Density-matrix conditions for a five-site piece of the square lattice in the Hubbard model

The sites, with one orbital each, lie on a square grid:

 1   2   3
 4   5

The five nearest-neighbour bonds are 1–2–3, 4–5, 1–4 and 2–5. The Hamiltonian is H = −t Σ hᵢⱼ + U Σ nᵢ↑nᵢ↓, where hᵢⱼ = Σσ (c†ᵢσ cⱼσ + h.c.) hops along a bond. Here t = 1 and U = 4, so energies are in units of t.

We bound E₀, the lowest energy of this finite lattice model with five electrons and any spin, by minimizing ⟨H⟩ under conditions that every two-electron density matrix obeys. The dual solutions are verified in interval arithmetic.

Bounds are rounded outwards (lower ones down, upper ones up). Gaps, gains and their percentages come from the printed numbers, and those marked ≤ are rounded up.

The one-electron levels are ±2.136, ±0.662 and 0, so five free electrons leave an open shell, with one in the orbital at 0. The best determinant found gives E₀ ≤ −2.214 and a numerical eigenvector of spin 1/2 over 100 determinants gives E₀ ≤ −2.623, a correlation energy of 0.409.

Averaged over spin rotations and the symmetry (1↔5), the one- and two-electron density matrices have 118 distinct entries, which fix ⟨H⟩ and are tied by ⟨Σnᵢ⟩ = 5 and ⟨c†c(Σnᵢ − 5)⟩ = 0. Condition D asks for ⟨A†A⟩ ≥ 0 for every combination A of products cc, which gives blocks of 15 singlet and 10 triplet pairs. Alone, it lets all 10 electron pairs take the ground state of two electrons with the one-body terms divided by 4. That energy is at least −0.8515 for a singlet and −0.6995 for a triplet, so E₀ ≥ 10×(−0.8515) = −8.5150. This puts 4.22 electrons in one orbital.

Q does the same for c†c†, and G for c†c less a constant, with 25 charge and 25 spin operators. T1 and T2 ask for ⟨A†A + AA†⟩ ≥ 0 with A made of ccc or of c†cc, in which three-electron terms cancel; T2 has 125 spin-½ and 50 spin-3/2 operators. Symmetry splits the blocks further.

conditions | largest block | seconds | E₀ ≥ | gap/correlation energy
DQ | 11 | 0.04 | −3.295 | 164%
DG | 17 | 0.07 | −2.809 | 45%
DQG | 17 | 0.08 | −2.778 | 38%
DQG + T1 | 24 | 0.1 | −2.692 | 17%
DQG + T2 terms within a bond | 22 | 0.09 | −2.778 | 38%
DQG + T2 terms on any two sites | 43 | 0.1 | −2.709 | 21%
DQG + T1 + T2 | 76 | 0.4 | −2.657 | 8.3%
DQG at Sᶻ = ½, without the spin average | 33 | 0.2 | −2.697 | 18%

The optima found violate the missing conditions by these lowest eigenvalues, for A with a unit vector of coefficients over distinct products of spin orbitals.

optimum | Q (singlet, triplet) | G (charge, spin) | T1 (spin ½, 3/2) | T2 (spin ½, 3/2)
D | −1.3, −1.3 | −1.7, −6.3 | −1.5, −1.5 | −6.3, −6.3
DQ | imposed | −0.26, −0.26 | −0.13, −0.10 | −0.36, −0.30
DG | −0.047, −0.0051 | imposed | −0.064, −0.038 | −0.089, −0.046
DQG | imposed | imposed | −0.028, −0.036 | −0.038, −0.045
DQG + T1 | imposed | imposed | imposed | −0.012, −0.026

A most violated T2 operator at the DQG optimum has 0%, 25% and 75% of its weight on one, two and three sites. Of the 0.121 that T1 and T2 gain together, T1 alone brings 71% and T2 within bonds 0%. Taking one block out of DQG lowers its unrounded bound by 0.176 for G's spin block, 0.066 for G's charge block, 0.029 for D's singlets and 0.029 for Q's singlets, and by under 0.001 for D's triplets or Q's triplets. Some of the uncertified optimal moments compare with the symmetry-averaged trial state's as follows.

moment | DQ | DQG | all five | trial state
⟨n₁↑n₁↓⟩ | 0.050 | 0.070 | 0.074 | 0.075
⟨n₂↑n₂↓⟩ | 0.074 | 0.102 | 0.108 | 0.110
⟨n₃↑n₃↓⟩ | 0.065 | 0.067 | 0.066 | 0.069
⟨n₄↑n₄↓⟩ | 0.083 | 0.083 | 0.089 | 0.091
⟨h₁₂⟩ | 0.542 | 0.669 | 0.647 | 0.628
⟨h₁₄⟩ | 1.028 | 0.910 | 0.915 | 0.921
⟨h₂₃⟩ | 1.446 | 1.185 | 1.180 | 1.208
⟨S₁·S₂⟩ | −0.184 | −0.180 | −0.190 | −0.182
⟨S₁·S₄⟩ | −0.543 | −0.319 | −0.347 | −0.354
⟨S₂·S₃⟩ | −0.848 | −0.475 | −0.473 | −0.479
natural occupation 2 | 1.798 | 1.592 | 1.570 | 1.583
natural occupation 3 | 1.000 | 1.000 | 0.998 | 1.000
natural occupation 4 | 0.202 | 0.408 | 0.429 | 0.417

As the electron number N varies, the first three rungs give these lower bounds.

N | best determinant | trial spin | E₀ ≤ | DQ | DG | DQG | last gap/correlation energy
2 | −3.38801 | 0 | −3.74113 | −3.74114 | −3.74114 | −3.74114 | ≤0.01%
3 | −3.544 | 1/2 | −3.996 | −4.276 | −4.071 | −4.051 | 12%
4 | −2.956 | 0 | −3.451 | −4.117 | −3.760 | −3.726 | 56%
5 | −2.214 | 1/2 | −2.623 | −3.295 | −2.809 | −2.778 | 38%
6 | 1.044 | 0 | 0.549 | −0.117 | −0.317 | 0.274 | 56%
7 | 4.456 | 1/2 | 4.004 | 3.724 | 3.165 | 3.949 | 12%